Ground-state bootstrap of two planar rotors with nematic coupling

The angles φⱼ have period 2π, and nⱼ = −i ∂/∂φⱼ has no cut-off. H = 2n₁² + n₂² + V, with
  V = cos 2φ₁ + 3 cos(φ₁ − φ₂) + cos 2φ₂ − 6 cos(2φ₁ − 2φ₂).
Bound the ground energy E₀ on both sides.

Bounds are rounded outwards (lower ones down, upper ones up). Gaps and growth factors come from the printed numbers.

The ground state is invariant under (φ₁, φ₂) → (−φ₁, −φ₂) and (φ₁, φ₂) → (φ₁ + π, φ₂ + π). For an angle θ, write i[H, θ] = 2κm with [θ, m] = i, and V′ = i[m, V]. The stationarity of m sin tθ is the recursion 2κt⟨m cos tθ m⟩ = ⟨V′ sin tθ⟩ − ½κt³⟨cos tθ⟩. For instance, at t = 1:
  θ = 2φ₁: κ = 8, m = 0.5n₁, V′ = −sin 2φ₁ − 1.5 sin(φ₁ − φ₂) + 6 sin(2φ₁ − 2φ₂)
    ⟨m cos θ m⟩ = (−2 − 16⟨cos 2φ₁⟩ − 3⟨cos(φ₁ + φ₂)⟩ + 12⟨cos 2φ₂⟩ + 2⟨cos 4φ₁⟩ + 3⟨cos(3φ₁ − φ₂)⟩ − 12⟨cos(4φ₁ − 2φ₂)⟩)/64
  θ = 2φ₁ − 2φ₂: κ = 12, m = (2n₁ − n₂)/6, V′ = (−4 sin 2φ₁ − 9 sin(φ₁ − φ₂) + 2 sin 2φ₂ + 36 sin(2φ₁ − 2φ₂))/6
    ⟨m cos θ m⟩ = (36 − 2⟨cos 2φ₁⟩ − 9⟨cos(φ₁ − φ₂)⟩ − 4⟨cos 2φ₂⟩ − 72⟨cos(2φ₁ − 2φ₂)⟩ + 4⟨cos(4φ₁ − 2φ₂)⟩ + 9⟨cos(3φ₁ − 3φ₂)⟩ + 2⟨cos(2φ₁ − 4φ₂)⟩ − 36⟨cos(4φ₁ − 4φ₂)⟩)/288
  θ = φ₁ − φ₂: κ = 3, m = (2n₁ − n₂)/3, V′ = (−4 sin 2φ₁ − 9 sin(φ₁ − φ₂) + 2 sin 2φ₂ + 36 sin(2φ₁ − 2φ₂))/3
    ⟨m cos θ m⟩ = (−9 − 6⟨cos(φ₁ + φ₂)⟩ + 27⟨cos(φ₁ − φ₂)⟩ + 4⟨cos(3φ₁ − φ₂)⟩ + 9⟨cos(2φ₁ − 2φ₂)⟩ + 2⟨cos(φ₁ − 3φ₂)⟩ − 36⟨cos(3φ₁ − 3φ₂)⟩)/36

For a real periodic F, H is the local energy ε = (H exp F)/exp F plus a positive form in the operators ∂ⱼ − ∂ⱼF. Take
  F = −0.13 cos 2φ₁ − cos(φ₁ − φ₂) − 0.24 cos 2φ₂ + 0.14 cos(2φ₁ − 2φ₂)
  ∂₁F = 0.26 sin 2φ₁ + sin(φ₁ − φ₂) − 0.28 sin(2φ₁ − 2φ₂)
  ∂₂F = −sin(φ₁ − φ₂) + 0.48 sin 2φ₂ + 0.28 sin(2φ₁ − 2φ₂)
  ε = −1.8004 + 0.0944 cos 2φ₁ − cos(φ₁ + φ₂) + 0.84 cos(φ₁ − φ₂) + 0.1856 cos 2φ₂ + 0.0676 cos 4φ₁ + 0.52 cos(3φ₁ − φ₂) − 2.82 cos(2φ₁ − 2φ₂) + 0.48 cos(φ₁ − 3φ₂) + 0.1152 cos 4φ₂ − 0.1456 cos(4φ₁ − 2φ₂) − 0.84 cos(3φ₁ − 3φ₂) − 0.1344 cos(2φ₁ − 4φ₂) + 0.1176 cos(4φ₁ − 4φ₂)
A sum of squares proves ε ≥ −4.7, so E₀ ≥ −4.7. With more harmonics,
  F = −0.01 cos 2φ₁ + 0.3 cos(φ₁ + φ₂) − 1.11 cos(φ₁ − φ₂) − 0.12 cos 2φ₂ + 0.27 cos(2φ₁ − 2φ₂) + 0.04 cos(3φ₁ − 3φ₂)
  ε = −2.47135 + 0.7166 cos 2φ₁ + 0.5892 cos(φ₁ + φ₂) + 1.3578 cos(φ₁ − φ₂) + 0.8746 cos 2φ₂ + 0.0004 cos 4φ₁ − 0.012 cos(3φ₁ + φ₂) + 0.2352 cos(3φ₁ − φ₂) + 0.135 cos(2φ₁ + 2φ₂) − 0.51225 cos(2φ₁ − 2φ₂) − 0.072 cos(φ₁ + 3φ₂) + 0.1092 cos(φ₁ − 3φ₂) + 0.0288 cos 4φ₂ + 0.0144 cos(4φ₁ − 2φ₂) − 0.7182 cos(3φ₁ − 3φ₂) − 0.1656 cos(2φ₁ − 4φ₂) − 0.0048 cos(5φ₁ − 3φ₂) + 0.0378 cos(4φ₁ − 4φ₂) − 0.0288 cos(3φ₁ − 5φ₂) + 0.1944 cos(5φ₁ − 5φ₂) + 0.0216 cos(6φ₁ − 6φ₂)
Now ε ≥ −4.36, so E₀ ≥ −4.36.

At level L, an operator O combines products of up to L of V's exponentials, and of up to L − 1 with one nⱼ. Every state has ⟨O†O⟩ ≥ 0, and the ground state is stationary and has ⟨O†[H, O]⟩ ≥ 0 too. The least and greatest ⟨H⟩ that they allow bound E₀, by exactly checked semidefinite duals. The gap is from the lower bound to the best trial energy, relative to the energy gained from V, −E₀ ≈ 3.90.

L | operators | lower, from ⟨O†O⟩ alone | lower | upper | gap | seconds
1 | 11 | −4.58 | −4.30 | none | 0.10 | 0.08
2 | 47 | −3.920 | −3.90441 | 1.68 | 2.2×10⁻⁴ | 1

Trial states give E₀ ≤ −2.91 (a product state) and E₀ ≤ −3.90354 (all |nⱼ| ≤ 15). With constraints left out at level 2:

restriction | lower | distance from the best trial energy grows by
⟨O†[H, O]⟩ ≥ 0 only at level 1, stationarity kept | −3.917 | ×15
no product of two exponentials | −3.935 | ×36
no new operator uses 2φ₁ | −3.9132 | ×11
no new operator uses φ₁ − φ₂ | −3.953 | ×57
no new operator uses 2φ₂ | −3.930 | ×30

The constraints bound other means too. The last two columns are uncertified.

mean of | certified at level 2, with ⟨H⟩ ≤ the trial energy | an optimum of ⟨O†O⟩ ≥ 0 at level 1 | product state
cos(2φ₁ − 2φ₂) | [0.5418, 0.5443] | 0.60 | 0.41
cos(φ₁ − φ₂) | [−0.8493, −0.8438] | −0.69 | −0.79
cos 2φ₁ | [−0.392, −0.375] | −0.47 | −0.59
cos 2φ₂ | [−0.464, −0.443] | −0.53 | −0.69
n₁² | [0.852, 0.867] | 0.66 | 0.93
n₁n₂ | [−0.671, −0.657] | −0.49 | 0 within 10⁻⁴
n₂² | [1.000, 1.028] | 0.80 | 1.35

Second-order perturbation theory gives −3.188, which is provably too high. The harmonic approximation min V + ½Σω, with min V ≈ −11 and ω ≈ 3.25, 13.24, gives −2.755, which is provably too high.